A dilute three-dimensional Bose gas with two repulsive steps

Spinless bosons fill space, with ħ = mass = 1 and a pair potential v(r) that is 36 up to r = 0.2, 2.25 up to r = 1 and 0 beyond. We bound the ground-state energy per particle, e, in the thermodynamic limit, at the densities n = 0.0001, n = 5×10⁻⁷, n = 5×10⁻⁹ and n = 2×10⁻¹³.

Bounds on e are rounded outwards (lower ones down, upper ones up), and the gaps between them come from the printed numbers. Each k² is rounded down.

Solve ∇²f = vf outwards, with sinh(κr)/r and cosh(κr)/r, κ = √v: κ = 6 gives f′/f = 2.197 at r = 0.2 and κ = 1.5 gives f′/f = 0.6895 at r = 1. Matching 1 − a/r gives the scattering length a = 0.6895/1.6895 = 0.4081. Energies marked * are in units of the dilute limit, 2πna. The mean field would give e* ≤ 2.059.

Dyson's lemma. If −∇²f + vf = k²f has f > 0 and f′ ≥ 0 up to R, then integrating along rays in the other particles' Voronoi cells gives H ≥ k²X/2, where X counts the particles with a neighbour within R. The others form a packing, so their share is at most √2/(nR³) (Hales), and e ≥ k²(1 − share)/2.

From above, take such an f with f′(b) just above 0, scaled to 1 from b on. Its product over pairs has e = (n/2)∫g(v − ½∇²ln f) (Jackson–Feenberg). The bracket is nonnegative, and as f ≤ 1 the pair distribution obeys g ≤ f²/(1 − h)², with h = n∫(1 − f²). So e ≤ e₂/(1 − h)², where e₂ = (n/2)∫(f′² + vf²).

Quantity | n = 0.0001 | n = 5×10⁻⁷ | n = 5×10⁻⁹ | n = 2×10⁻¹³
na³ | 6.80×10⁻⁶ | 3.40×10⁻⁸ | 3.40×10⁻¹⁰ | 1.36×10⁻¹⁴
R | 30 | 180 | 860 | 26000
k² | 0.0000464 | 2.1×10⁻⁷ | 1.92×10⁻⁹ | 6.96×10⁻¹⁴
packed share | 0.524 | 0.485 | 0.445 | 0.402
e* ≥ | 0.0430 | 0.0421 | 0.0415 | 0.0405
b | 10 | 60 | 300 | 8000
h | 0.0105 | 0.00185 | 0.000462 | 0.0000131
e₂* | 1.0510 | 1.0082 | 1.0016 | 1.00006
e* ≤ | 1.0735 | 1.0120 | 1.0026 | 1.0001

Cells (Lieb–Yngvason). In Neumann cells of side ℓ, keep a share η of the kinetic energy, with gap Δ = ηπ²/(2ℓ²), and turn the rest into UX, with U = (1 − η)k²/2. In the constant state |0⟩ of p particles, let q be the chance that a pair is within R, and q₀ ≤ 1 its value without walls. Then ⟨X⟩ ≥ x = p(q/q₀)(1 − (1 − q₀)^(p−1)), and counting pairs gives ⟨X²⟩/⟨X⟩ ≤ w = min(p, p(p − 1)q[2 + (p − 2)(4q₀ + (p − 3)q)]/x). Since X ≥ X|0⟩⟨0|X/⟨X⟩, the cell's energy Eₚ is at least the smaller root of E² − (Δ + Uw)E + ΔUx, and E₁ = 0. If Eₚ ≥ μp − c up to a p at which Eₚ ≥ μp, superadditivity extends that to all p, and e ≥ μ − c/(nℓ³). The tables show a few p, and their x, w and Eₚ* use unrounded inputs.

n = 0.0001: ℓ = 30, R = 11, k² = 0.000984 and η = 0.39 give Δ* = 8.34, U* = 1.17 and q = 0.1315. Take μ* = 0.3311.
p | 2 | 5 | 8
x | 0.2630 | 1.922 | 4.086
w | 2.000 | 5.000 | 8.000
Eₚ* | 0.2460 | 1.475 | 2.649
Eₚ* − μ*p | −0.4162 | −0.1805 | 0.0002
The worst of all p ≤ 8 is p = 2, so e* ≥ 0.3311 − 0.4162/2.7, which certifies 0.176.

n = 5×10⁻⁷: ℓ = 200, R = 52, k² = 0.00000883 and η = 0.27 give Δ* = 26.0, U* = 2.51 and q = 0.05394. Take μ* = 0.5725.
p | 2 | 3 | 10 | 17
x | 0.1079 | 0.3117 | 3.645 | 8.791
w | 2.000 | 2.382 | 9.823 | 17.00
Eₚ* | 0.2289 | 0.6500 | 5.239 | 9.734
Eₚ* − μ*p | −0.9161 | −1.0675 | −0.486 | 0.0015
The worst of all p ≤ 17 is p = 3, so e* ≥ 0.5725 − 1.0675/4, which certifies 0.305.

n = 5×10⁻⁹: ℓ = 1100, R = 200, k² = 1.53×10⁻⁷ and η = 0.18 give Δ* = 57.3, U* = 4.89 and q = 0.02034. Take μ* = 0.85793.
p | 2 | 3 | 6 | 13 | 19
x | 0.04068 | 0.1205 | 0.5802 | 2.768 | 5.650
w | 2.000 | 2.127 | 2.784 | 6.126 | 11.38
Eₚ* | 0.17040 | 0.50258 | 2.3726 | 10.048 | 16.391
Eₚ* − μ*p | −1.54546 | −2.07121 | −2.77498 | −1.10509 | 0.09033
The worst of all p ≤ 19 is p = 6, so e* ≥ 0.85793 − 2.77498/6.655, which certifies 0.440.

n = 2×10⁻¹³: ℓ = 52000, R = 4500, k² = 1.34×10⁻¹¹ and η = 0.088 give Δ* = 313, U* = 11.9 and q = 0.002458. Take μ* = 1.396.
p | 2 | 14 | 28 | 59 | 89
x | 0.004916 | 0.4402 | 1.794 | 7.793 | 17.15
w | 2.000 | 2.495 | 4.019 | 11.30 | 23.96
Eₚ* | 0.05444 | 4.858 | 19.61 | 78.80 | 139.3
Eₚ* − μ*p | −2.73756 | −14.686 | −19.478 | −3.564 | 15.056
The worst of all p ≤ 89 is p = 28, so e* ≥ 1.396 − 19.478/28.1216, which certifies 0.703.

Result | n = 0.0001 | n = 5×10⁻⁷ | n = 5×10⁻⁹ | n = 2×10⁻¹³
e* ≥, cells reoptimized for Temple's Ux(Δ − Uw)/(Δ − Ux) | 0.156 | 0.271 | 0.411 | 0.695
best gap/upper bound | 84% | 70% | 56% | 30%